Building Bazley's bound for ¹A′, ³A′ and ³A″ in LiHeH⁴⁺ (isosceles triangle with apex angle 45°, R = 1.25 bohr)

Two electrons move in the continuum around fixed nuclei: Li and H are each a distance R from He, at an angle of 45°, where R = 1.25. In atomic units Ĥ = h₁ + h₂ + 1/r₁₂, with h = −∇²/2 − 3/r_Li − 2/r_He − 1/r_H. Energies omit the nuclear repulsion, 3/0.9567 + 2/1.25 + 6/1.25 ≈ 9.536. The point group is Cs, with Li at (0.50, 0, 0), He at (−0.69, −0.37, 0) and H at (−0.11, 0.74, 0). In each of the sectors ¹A′ (totally symmetric), ³A′ and ³A″ (transforming like z), the levels are E₀ ≤ E₁ ≤ …, with each multiplet counted once. Which configurations carry the lower bound on E₀?

Bounds are rounded outwards (lower ones down, upper ones up). Gaps and percentages come from the printed numbers.

The states of h below −1.52 are counted by the eigenvalues above 1 of its Birman–Schwinger kernel. Expanding that in 1518 Sturmians, with a bound on the rest, shows that eigenvalue number 14 is at most 0.952, so there are only 13: 9×a′ + 4×a″. Gaussian orbitals |i⟩ approximate those, and 6×a′ + 3×a″ more, marked °, allow for correlation. Bounds on their residuals prove h ≥ Σ eᵢ|i⟩⟨i| − 1.52(1 − P), where P projects on all 22. These are the main ones used below, with their radius about the centre of charge, their mean inverse distance from each kind of centre (which shows where they sit) and their e:

orbital | √⟨r²⟩ | ⟨1/r_Li⟩ | ⟨1/r_He⟩ | ⟨1/r_H⟩ | e
1a′ | 0.705 | 2.86 | 0.92 | 1.13 | −7.262
2a′ | 1.00 | 1.14 | 2.07 | 0.87 | −4.863
3a′ | 1.18 | 1.02 | 0.84 | 1.51 | −3.651
1a″ | 1.30 | 0.95 | 0.78 | 0.81 | −3.183
4a′ | 1.8 | 0.90 | 0.57 | 0.64 | −2.663
5a′ | 1.6 | 0.86 | 0.90 | 0.71 | −2.312
2a″ | 1.9 | 0.64 | 0.67 | 0.57 | −1.969
7a′ | 2.2 | 0.59 | 0.68 | 0.49 | −1.960
4a″ | 2.8 | 0.49 | 0.44 | 0.45 | −1.592
10a′° | 1.7 | 1.45 | 0.76 | 0.81 | −1.215
11a′° | 1.6 | 1.39 | 1.49 | 0.87 | −0.904
14a′° | 1.8 | 1.43 | 1.16 | 0.99 | −0.491
15a′° | 1.8 | 1.65 | 0.80 | 1.03 | −0.411
7a″° | 2.0 | 1.21 | 0.73 | 0.77 | −0.374

Without repulsion a configuration has its bare energy, the sum of its e. A state with an electron outside P is only known to lie above −7.262 − 1.52 = −8.782, a ceiling on every bound from these orbitals. Bazley's projection restores part of the repulsion: by Cauchy–Schwarz, 1/r₁₂ is at least the operator that is (Q r₁₂ Q)⁻¹ on a set Q of configurations and 0 elsewhere, so that replacement lowers every level. A bound is set either by an eigenvalue of the matrix inside Q or by something left outside. Q starts from the lowest configuration. Each later step adds the lowest one outside if that holds the bound down, and otherwise the one that gains most at that step. The first few give a certificate: with their bare energies D on a diagonal and a rounded matrix M ≥ Q r₁₂ Q, completing squares in D + M⁻¹ − x leaves as many negative ones as there are eigenvalues below x. That is done with the exact M⁻¹ and shown rounded, without terms under 0.0005, and rounding M and x can leave it a little below the table's row for the same configurations. The conclusions use each table's last row, and not these short certificates.

¹A′ has 15·16/2 (a′⊗a′) + 7·8/2 (a″⊗a″) = 148 configurations. From above, 256 correlated Gaussians give −12.8962, which leaves 1.6278 to recover from bare (1a′)².

added to Q | its bare energy | bound set by | E₀ ≥ | recovered
(1a′)² | −7.262 − 7.262 = −14.524 | Q's matrix | −13.215 | 80.4%
1a′ 4a′ | −7.262 − 2.663 = −9.925 | Q's matrix | −13.183 | 82.4%
1a′ 10a′° | −7.262 − 1.215 = −8.477 | Q's matrix | −13.151 | 84.3%
1a′ 2a′ | −7.262 − 4.863 = −12.125 | Q's matrix | −13.127 | 85.8%
(2a′)² | −4.863 − 4.863 = −9.726 | Q's matrix | −13.118 | 86.4%
1a′ 14a′° | −7.262 − 0.491 = −7.753 | Q's matrix | −13.110 | 86.9%
1a′ 15a′° | −7.262 − 0.411 = −7.673 | Q's matrix | −13.104 | 87.2%
all 148 |  | Q's matrix | −13.010 | 93.0%

For the first three, with x = −13.155:

rows of M | rows of M⁻¹, to four decimals | diagonal of D + M⁻¹ − x
0.765  −0.185  −0.117 | 1.3875  0.2152  0.1846 | 0.0185
−0.185  1.628  −0.507 | 0.2152  0.7215  0.2660 | 3.9515
−0.117  −0.507  1.470 | 0.1846  0.2660  0.7867 | 5.4647

The quadratic form is about 5.465(v₃ + 0.034v₁ + 0.049v₂)² + 3.939(v₂ + 0.052v₁)² + 0.0014v₁². Outside Q nothing is below 1a′ 2a′ at −12.125, so E₀ ≥ −13.155, against the table's −13.151.

³A′ has 15·14/2 (a′⊗a′) + 7·6/2 (a″⊗a″) = 126 configurations. From above, 256 correlated Gaussians give −11.3141, which leaves 0.8109 to recover from bare 1a′ 2a′.

added to Q | its bare energy | bound set by | E₀ ≥ | recovered
1a′ 2a′ | −7.262 − 4.863 = −12.125 | Q's matrix | −11.394 | 90.1%
2a′ 4a′ | −4.863 − 2.663 = −7.526 | Q's matrix | −11.386 | 91.1%
2a′ 10a′° | −4.863 − 1.215 = −6.078 | Q's matrix | −11.377 | 92.2%
1a′ 7a′ | −7.262 − 1.960 = −9.222 | Q's matrix | −11.371 | 93.0%
1a′ 14a′° | −7.262 − 0.491 = −7.753 | Q's matrix | −11.364 | 93.8%
2a′ 5a′ | −4.863 − 2.312 = −7.175 | Q's matrix | −11.359 | 94.5%
2a′ 11a′° | −4.863 − 0.904 = −5.767 | Q's matrix | −11.355 | 95.0%
all 126 |  | Q's matrix | −11.328 | 98.3%

For the first three, with x = −11.378:

rows of M | rows of M⁻¹, to four decimals | diagonal of D + M⁻¹ − x
1.368  −0.190  −0.137 | 0.7507  0.0859  0.0774 | 0.0037
−0.190  2.091  −0.479 | 0.0859  0.5181  0.1397 | 4.3701
−0.137  −0.479  1.860 | 0.0774  0.1397  0.5793 | 5.8793

The quadratic form is about 5.879(v₃ + 0.013v₁ + 0.024v₂)² + 4.367(v₂ + 0.019v₁)² + 0.0010v₁². Outside Q nothing is below 1a′ 3a′ at −10.913, so E₀ ≥ −11.378, against the table's −11.377.

³A″ has 15·7 (a′⊗a″) = 105 configurations. From above, 256 correlated Gaussians give −9.6527, which leaves 0.7923 to recover from bare 1a′ 1a″.

added to Q | its bare energy | bound set by | E₀ ≥ | recovered
1a′ 1a″ | −7.262 − 3.183 = −10.445 | Q's matrix | −9.739 | 89.1%
1a′ 4a″ | −7.262 − 1.592 = −8.854 | Q's matrix | −9.724 | 91.0%
1a′ 7a″° | −7.262 − 0.374 = −7.636 | Q's matrix | −9.709 | 92.9%
1a″ 4a′ | −3.183 − 2.663 = −5.846 | Q's matrix | −9.702 | 93.8%
1a″ 10a′° | −3.183 − 1.215 = −4.398 | Q's matrix | −9.698 | 94.3%
1a′ 2a″ | −7.262 − 1.969 = −9.231 | Q's matrix | −9.695 | 94.7%
2a′ 2a″ | −4.863 − 1.969 = −6.832 | Q's matrix | −9.692 | 95.0%
all 105 |  | Q's matrix | −9.668 | 98.1%

For the first three, with x = −9.711:

rows of M | rows of M⁻¹, to four decimals | diagonal of D + M⁻¹ − x
1.416  −0.328  −0.182 | 0.7525  0.1264  0.1324 | 0.0185
−0.328  2.689  −0.702 | 0.1264  0.4379  0.1939 | 1.2949
−0.182  −0.702  1.704 | 0.1324  0.1939  0.6809 | 2.7559

The quadratic form is about 2.756(v₃ + 0.048v₁ + 0.070v₂)² + 1.281(v₂ + 0.091v₁)² + 0.0015v₁². Outside Q nothing is below 1a′ 2a″ at −9.231, so E₀ ≥ −9.711, against the table's −9.709.

Taking out of the full Q every configuration with an orbital of one symmetry lowers the bounds by:

orbitals | ¹A′ | ³A′ | ³A″
a′ | 1.514 (to bare (1a′)²) | 0.797 (to bare 1a′ 2a′) | 0.777 (to bare 1a′ 1a″)
a″ | 0.019 | 0.003 | 0.777 (to bare 1a′ 1a″)

The full bounds took 22 s. In the vector that attains each (uncertified), the slack comes from the projected repulsion and from replacing h by e. Those two parts reach from the unrounded bound up to that vector's own true energy, and so need not add up to the gap to the Gaussians' upper bound. That gap is also given relative to the ionization energy (the ion's ground energy, from a separate trial function, less this level's upper bound: −7.260 + 12.896 = 5.636 for ¹A′, −7.260 + 11.314 = 4.054 for ³A′, −7.260 + 9.652 = 2.392 for ³A″).

sector | leading weights | true − projected repulsion | ⟨h₁ + h₂⟩ − bare | gap
¹A′ | (1a′)² 0.971, 1a′ 2a′ 0.019, 1a′ 4a′ 0.0037 | 1.5373 − 1.4173 = 0.1200 | 0.0098 | 0.1138 (2.0%)
³A′ | 1a′ 2a′ 0.995, 1a′ 5a′ 0.00078, 1a′ 7a′ 0.00076 | 0.7907 − 0.7810 = 0.0097 | 0.0053 | 0.0139 (0.34%)
³A″ | 1a′ 1a″ 0.981, 1a′ 4a″ 0.010, 1a′ 2a″ 0.0045 | 0.7548 − 0.7425 = 0.0123 | 0.0060 | 0.0153 (0.64%)